Bazley's bounds for two particles in a two-dimensional trap, with Lorentzian repulsion

Two particles in ℝ² have H = ½(p₁² + p₂² + r₁² + r₂²) + V in oscillator units, with V = 8/(4 + r²) at distance r. E is the lowest level with relative angular momentum 1 (as for polarized fermions) and an unexcited centre of mass.

Bounds are rounded outwards (lower ones down, upper ones up). Gaps come from the printed numbers.

Write the state as f(r) times the free r exp(−r²/4). On f, H = 3 + K + V, and means ⟨…⟩ have the weight r³ exp(−r²/2). Here Krᵏ = k rᵏ − k(k + 2) rᵏ⁻², so Kr² = −8 + 2r² and Kr⁴ = −24r² + 4r⁴. ⟨Krᵏ⟩ = 0 gives ⟨r²⟩ = 4, ⟨r⁴⟩ = 24, ⟨r⁶⟩ = 192, ⟨r⁸⟩ = 1920 and ⟨r¹⁰⟩ = 23040.

K has eigenfunctions f₀ = 1, f₁ = 1 − (1/4)r² and f₂ = 1 − (1/2)r² + (1/24)r⁴, at 0, 2 and 4, and ⟨f₁²⟩ = ⟨1 − (1/2)r² + (1/16)r⁴⟩ = 1 − 2 + 3/2 = 1/2 and ⟨f₂²⟩ = ⟨1 − r² + (1/3)r⁴ − (1/24)r⁶ + (1/576)r⁸⟩ = 1 − 4 + 8 − 8 + 10/3 = 1/3. If P projects on the first n, Schwarz's inequality gives Bazley's V ≥ P(PV⁻¹P)⁻¹P. K plus this smaller operator is an n × n matrix with all other levels untouched, so its levels are lower bounds. V⁻¹ = (4 + r²)/8 needs
⟨f₀|4 + r²|f₀⟩ = ⟨4 + r²⟩ = 4 + 4 = 8
⟨f₀|4 + r²|f₁⟩ = ⟨4 − (1/4)r⁴⟩ = 4 − 6 = −2
⟨f₁|4 + r²|f₁⟩ = ⟨4 − r² − (1/4)r⁴ + (1/16)r⁶⟩ = 4 − 4 − 6 + 12 = 6
⟨f₀|4 + r²|f₂⟩ = ⟨4 − r² − (1/3)r⁴ + (1/24)r⁶⟩ = 4 − 4 − 8 + 8 = 0
⟨f₁|4 + r²|f₂⟩ = ⟨4 − 2r² − (1/12)r⁴ + (1/8)r⁶ − (1/96)r⁸⟩ = 4 − 8 − 2 + 24 − 20 = −2
⟨f₂|4 + r²|f₂⟩ = ⟨4 − 3r² + (1/3)r⁴ + (1/6)r⁶ − (5/144)r⁸ + (1/576)r¹⁰⟩ = 16/3.
Normalized, V⁻¹ ≈ [[1.000, −0.3536, 0], [−0.3536, 1.500, −0.6124], [0, −0.6124, 2.000]], which is inverted before rounding.
n = 1 gives the level 8/8 ≈ 1.000 < 2, so E − 3 ≥ 1.000.
For n = 2, inverting and adding K gives [[1.0909, 0.2571], [0.2571, 2.7273]], with lowest eigenvalue 1.9091 − √(0.8182² + 0.2571²) ≈ 1.051 < 4, so E − 3 ≥ 1.051.
For n = 3, inverting and adding K gives [[1.105, 0.298, 0.091], [0.298, 2.842, 0.258], [0.091, 0.258, 4.579]], with lowest eigenvalue 1.055 < 6, so E − 3 ≥ 1.054.

Rayleigh–Ritz in the same functions gives upper bounds. Here are the bounds on E − 3, with gaps relative to V's shift of this level, about 1.06.
n | lower | upper | gap
1 | 1.000 | 1.110 | 10%
2 | 1.0514 | 1.0568 | 0.51%
4 | 1.05550 | 1.05567 | 0.016%
8 | 1.0556475 | 1.0556489 | 0.00013%
16 | 1.0556488282 | 1.0556488300 | 1.7×10⁻⁷%
Altogether 4.0556488282 ≤ E ≤ 4.0556488300.